Temple and Lehmann bounds for a power plus a logarithm in the s wave

In the continuum in three dimensions, H = −∇² + V(r) (ħ = 1, mass ½), with V(r) = r + 4 ln r. Bound the lowest level E with ℓ = 0, using N-term polynomials in r times r e^(−1.5r) or in r² times r e^(−0.8r²) as reduced radial functions. Errors are relative to the kinetic energy.

Bounds are rounded outwards (lower ones down, upper ones up), and Temple's parameter ρ is rounded down. Errors and the gap come from the printed numbers.

Temple's bound, E ≥ ⟨H⟩ − σ²/(ρ − ⟨H⟩) with σ² = ⟨H²⟩ − ⟨H⟩², follows from (H − E)(H − ρ) ≥ 0. It needs a ρ above ⟨H⟩ and no higher than the rest of this sector's spectrum. Interval arithmetic shows V ≥ 7.713 − 0.06045696/sinh²(0.64r) − 11.01582336 sech²(0.64r). That Pöschl–Teller potential, a constant plus α²s(s − 1)/sinh²(αr) − α²b(b + 1) sech²(αr) with α = 0.64, s = 0.82 and b = 4.71, adds −α²(b − s − 2n)² to that constant for n nodes. It therefore has its second level at 7.713 − (0.64·1.89)² ≈ 6.250, so take ρ = 6.2. For reference, node counting gives 2.3352382 < E < 2.3352383, with a kinetic energy near 2.44. The tables give the N-term Ritz upper bound, that state's variance and Temple bound, and Lehmann's lower bound. Brackets give errors from the middle of the node count's interval.

For u = r e^(−1.5r), Hu/u = 3/r − 2.25 + r + 4 ln r. ⟨1/r⟩ = 3/2 = 1.5, ⟨r⟩ = 1 and ⟨ln r⟩ ≈ −0.175828, so ⟨H⟩ ≈ 2.54669. The square is 9/r² − 13.5/r + 11.0625 − 4.5r + r² + 16 ln²(r) + 24 ln(r)/r − 18 ln r + 8r ln r, so ⟨H²⟩ ≈ 40.500 − 20.250 + 11.063 − 4.500 + 1.333 + 6.814 − 24.330 + 3.165 + 1.260 ≈ 15.055 and σ² ≈ 8.569. Temple subtracts 8.569/3.653 ≈ 2.346.
With u normalized and ru added, the matrices of 1, H and H² are S ≈ [[1, 1], [1, 1.33333]], H ≈ [[2.54669, 2.71335], [2.71335, 5.39558]] and G ≈ [[15.0546, 3.01457], [3.01457, 32.8521]]. From the unrounded entries, Ritz's equation is λ² − 10.0934λ + 19.1357 ≈ 0. Lehmann's bound, the best Temple bound in the span, is the root below ρ of det(G − ρH − λ(H − ρS)), here λ² − 55.1556λ + 114.062 ≈ 0.
N | Ritz | its σ² | its Temple bound | Lehmann
1 | 2.55 (8.8%) | 8.57 | 0.20 (88%) | 0.20 (88%)
2 | 2.54 (8.4%) | 11.4 | −0.58 (119%) | 2.15 (7.6%)
3 | 2.400 (2.7%) | 2.73 | 1.68 (27%) | 2.293 (1.7%)
4 | 2.3418 (0.27%) | 0.147 | 2.303 (1.3%) | 2.3266 (0.35%)
6 | 2.33566 (0.017%) | 0.0352 | 2.3265 (0.36%) | 2.3335 (0.071%)
8 | 2.335259 (0.00085%) | 0.00336 | 2.33438 (0.035%) | 2.33470 (0.022%)
At N = 8 (0.1 s), the Ritz state's innermost 1% of probability carries 88% of σ², and its outermost 1% carries 6%. The node count's ρ = 6.63 would take Lehmann's bound to 2.33503 (0.0085%).

For u = r e^(−0.8r²), Hu/u = 4.8 + r − 2.56r² + 4 ln r. ⟨r⟩ = √10/(2√π) ≈ 0.892062, ⟨r²⟩ = 15/16 = 0.9375 and ⟨ln r⟩ ≈ −0.216757, so ⟨H⟩ ≈ 2.42503. The square is 23.04 + 9.6r − 23.576r² − 5.12r³ + 6.5536r⁴ + 16 ln²(r) + 38.4 ln r + 8r ln r − 20.48r² ln r, so ⟨H²⟩ ≈ 23.0400 + 8.5638 − 22.1025 − 5.7092 + 9.6000 + 4.4909 − 8.3235 − 0.1685 − 2.2383 ≈ 7.153 and σ² ≈ 1.272. Temple subtracts 1.272/3.775 ≈ 0.3370.
Adding r²u gives S ≈ [[1, 0.9375], [0.9375, 1.46484]], H ≈ [[2.42503, 2.30224], [2.30224, 6.52384]] and G ≈ [[7.15282, 7.01066], [7.01066, 40.9706]]. From the unrounded entries, Ritz's equation is λ² − 9.82943λ + 17.9545 ≈ 0. Lehmann's is λ² − 12.3087λ + 21.3431 ≈ 0.
N | Ritz | its σ² | its Temple bound | Lehmann
1 | 2.426 (3.7%) | 1.27 | 2.08 (10%) | 2.08 (10%)
2 | 2.425 (3.7%) | 1.27 | 2.08 (10%) | 2.08 (10%)
3 | 2.354 (0.77%) | 0.567 | 2.20 (5.5%) | 2.23 (4.3%)
4 | 2.350 (0.60%) | 0.480 | 2.22 (4.7%) | 2.235 (4.1%)
6 | 2.3401 (0.20%) | 0.267 | 2.270 (2.7%) | 2.277 (2.4%)
8 | 2.3376 (0.097%) | 0.175 | 2.292 (1.8%) | 2.295 (1.6%)
At N = 8 (0.9 s), the Ritz state's innermost 1% of probability carries 55% of σ², and its outermost 1% carries 4%.

With ρ = 6.2, the tables give at best 2.33470 ≤ E ≤ 2.335259, a gap of 0.023%.